Delsarte–Yudin bounds for 72 particles on the sphere S² with the inverse-cube repulsion 1/r³

N = 72 classical particles lie on the unit sphere in ℝ³, and r is the chord between two. The energy E sums 1/r³ over all 2556 pairs, and E₀ is its minimum.

Bounds are rounded outwards (lower ones down, upper ones up). Gaps come from the printed bounds.

With t = x·y = 1 − r²/2, a pair has f(t) = 1/(2 − 2t)^(3/2). The zonal polynomials of S² are P₁ = t, P₂ = (3t² − 1)/2, P₃ = (5t³ − 3t)/2, P₄ = (35t⁴ − 30t² + 3)/8, P₅ = (63t⁵ − 70t³ + 15t)/8, P₆ = (231t⁶ − 315t⁴ + 105t² − 5)/16, … By the addition theorem, each structure factor S_k = 1 + (1/36) Σ_pairs P_k(t) is a sum of squares. For h = Σ c_k P_k,
E = 2592 c₀ − 36 h(1) + Σ_pairs (f − h) + 36 Σ_(k≥1) c_k S_k,
so E₀ ≥ 2592 c₀ − 36 h(1) if h ≤ f and c₁, c₂, … ≥ 0.

Where should h touch f? The uniform moments are ⟨t^j⟩ = 0, 1/3, 0, 1/5, 0, 1/7, 0, 1/9, 0, … If S₁ to S_m vanished, a particle's 71 partners would have Σ t^j = 72⟨t^j⟩ − 1 = −1, 23, −1, 67/5, −1, 65/7, −1, 7, −1, … up to j = m. Rule m, the Gauss or Radau quadrature for these sums, puts w partners at each root t of a polynomial. As f's derivatives are nonnegative, its Hermite interpolant there is an h ≤ f. Each has c_k ≥ 0, and proves E₀ ≥ 36 Σ w f. The last column is the rule's own 1 + Σ w P_(m+1)(t), which no real configuration can make negative. The table skips some m, and its entries are calculated from the unrounded t and w.
m | polynomial | t (w) | f(t) | lower bound | S_(m+1)
1 | 71t + 1 | −0.014 (71) | 0.3462 | 884 | −34
2 | (t + 1)(35t − 11) | −1 (17.74), 11/35 (53.26) | 0.1250, 0.6226 | 1273 | −38
3 | 34t² + t − 11 | −0.584 (35.46), 0.554 (35.54) | 0.1774, 1.188 | 1746 | −26
4 | (t + 1)(55t² − 20t − 11) | −1 (7.88), −0.301 (36.33), 0.665 (26.8) | 0.1250, 0.2383, 1.820 | 2102 | −27
5 | 105t³ + 5t² − 61t − 1 | −0.778 (19.67), −0.016 (31.49), 0.747 (19.84) | 0.1491, 0.3450, 2.780 | 2482 | −21
7 | 490t⁴ + 35t³ − 405t² − 15t + 39 | −0.864 (12.28), −0.352 (23.04), 0.315 (23.07), 0.830 (12.61) | 0.1390, 0.2248, 0.6237, 5.035 | 3051 | −18
10 | (t + 1)(1617t⁵ − 525t⁴ − 1470t³ + 350t² + 245t − 25) | −1 (1.95), −0.808 (11.2), −0.407 (17.01), 0.094 (18.29), 0.564 (14.76), 0.882 (7.8) | 0.1250, 0.1454, 0.2118, 0.4103, 1.227, 8.707 | 3562 | −14
13 | degree 7 | −0.952 (4.38), −0.757 (9.48), −0.440 (12.99), −0.056 (14.33), 0.334 (13.36), 0.668 (10.38), 0.899 (6.08) | 0.1296, 0.1518, 0.2045, 0.3260, 0.6508, 1.848, 10.97 | 3739.5 | −5.7
14 | (t + 1)(715t⁷ − 1001t⁵ + 385t³ − 35t) | −1 (1), −0.900 (5.96), …, 0.363 (12.47), 0.677 (9.88), 0.900 (5.96) | 0.1250, 0.1350, …, 0.6956, 1.928, 11.14 | 3748.8 | 0
The rule for m = 15 is the same. Rule 14 has S₁₆ = 17, S₁₇ = 0, S₁₈ = −5.0, S₁₉ = 0, S₂₀ = −0.050.

For an explicit h of degree 5, round the nodes to −0.8, −0.8, 0, 0, 0.7, 0.7 (doubled where h is tangent). Calculated unrounded and shown to 4 decimals, f's divided differences are
order 0: 0.1464, 0.1464, 0.3536, 0.3536, 2.1517, 2.1517
order 1: 0.122, 0.2589, 0.5303, 2.5687, 10.7583
order 2: 0.1712, 0.3392, 2.912, 11.6994
order 3: 0.2101, 1.7152, 12.5534
order 4: 1.0034, 7.2255
order 5: 4.1481
h = 0.1464 + 0.122(t + 0.8) + 0.1712(t + 0.8)² + 0.2101(t + 0.8)²t + 1.0034(t + 0.8)²t² + 4.1481(t + 0.8)²t²(t − 0.7)
= 0.3536 + 0.5303t − 0.7089t² − 0.1756t³ + 4.7367t⁴ + 4.1481t⁵
= 1.0646 + 2.2027 P₁ + 2.2341 P₂ + 1.7734 P₃ + 1.0827 P₄ + 0.5267 P₅.
Here f − h = (t + 0.8)²t²(t − 0.7)² f⁽⁶⁾(ξ)/720 ≥ 0, h(1) = 8.8842 and E₀ ≥ 2439.

Rule 14 violates S₁₈ ≥ 0. Linear programs go further, with h ≤ f proved in interval arithmetic.
degree | k > 14 held at S_k ≈ 0 | nearest shells t (w) with w ≥ 0.01, uncertified | lower bound | next S_k ≤ −0.002 (k ≤ 38) | seconds
18 | 18 | 0.37 (12.13), 0.679 (9.79), 0.9 (5.94) | 3749.8 | S₁₉ = −4.3 | 0.1
19 | 17, 18, 19 | 0.377 (11.66), 0.68 (9.7), 0.9 (5.93) | 3750.5 | S₂₀ = −6.6 | 0.1
20 | 17, 18, 19, 20 | 0.402 (9.65), 0.682 (9.49), 0.9 (5.91) | 3751.9 | S₂₁ = −6.4 | 0.1
21 | 17, 18, 19, 20, 21 | 0.449 (6.01), 0.686 (9.16), 0.9 (5.88) | 3753.3 | S₂₂ = −6.9 | 0.1
38 | 17, 18, 19, 20, 21, 22, 23, 24, 25, 26, 29, 30, 33, 34, 35, 36, 37, 38 | 0.624 (5.3), 0.714 (5.31), 0.901 (5.79) | 3757.5 | – | 0.3

The best of 1000 numerical descents has, numerically, the point group I, 2 kinds of site (60 + 12) and the Delaunay coordinations 5 (×12), 6 (×60), with t from −1 to 0.910. Its verified energy gives 3757.5 ≤ E₀ ≤ 3773.9. Relative to the upper bound, the gap is 77% at degree 1, 66% at 2, 54% at 3, 44% at 4, 34% at 5, 19% at 7, 5.6% at 10, 0.91% at 13, 0.67% at 14, 0.64% at 18, 0.62% at 19, 0.58% at 20, 0.55% at 21 and 0.43% at 38.

Of the remaining gap of 16.4, Σ (f − h) supplies 57.2% (all shares are uncertified, and from unrounded values). Here the trial's pairs are assigned to the relaxed optimum's nearest shell in t, for the first 7 of 17:
r | partners, relaxed | partners, trial | share of gap
0.445 | 5.79 | 5.83 | 53.8%
0.756 | 5.31 | 5.83 | 2.7%
0.867 | 5.30 | 5 | 0.4%
1.116 | 9.17 | 10 | 0.3%
1.245 | 4.55 | 4.17 | under 0.1%
1.415 | 7.75 | 5 | under 0.1%
1.468 | 3.53 | 6.67 | under 0.1%
The S_k supply 42.8%, with 9.2% from those that the next table leaves out. Forbidding P_k at degree 38 adds the last column to the relative gap. A 0 means zero within the solvers' tolerance.
k | c_k | relaxed S_k | trial S_k | share of gap | loss
1 | 5.54 | 0 | 0 | 0% | 88%
2 | 7.34 | 0 | 0 | 0% | 72%
10 | 1.82 | 0 | 0.020 | 7.9% | 6.8%
12 | 0.582 | 0 | 0.019 | 2.4% | 2.3%
13 | 0.249 | 0 | 0 | 0% | 1.0%
14 | 0.0685 | 0 | 0 | 0% | 0.14%
15 | 0 | 4.5 | 7.0 | 0% | 0
16 | 0 | 8.9 | 5.0 | 0% | 0
17 | 0.0312 | 0 | 0 | 0% | 0.063%
18 | 0.0665 | 0 | 1.1 | 16.2% | 0.12%
21 | 0.0860 | 0 | 0.38 | 7.1% | 0.091%

No slack term can exceed the gap, so a ground state has every r ≥ 0.27 (by interval bounds on the last f − h; the trial's least is 0.423) and S₁ ≤ 16.4/(36c₁) ≤ 0.083, or |Σx| ≤ 2.5.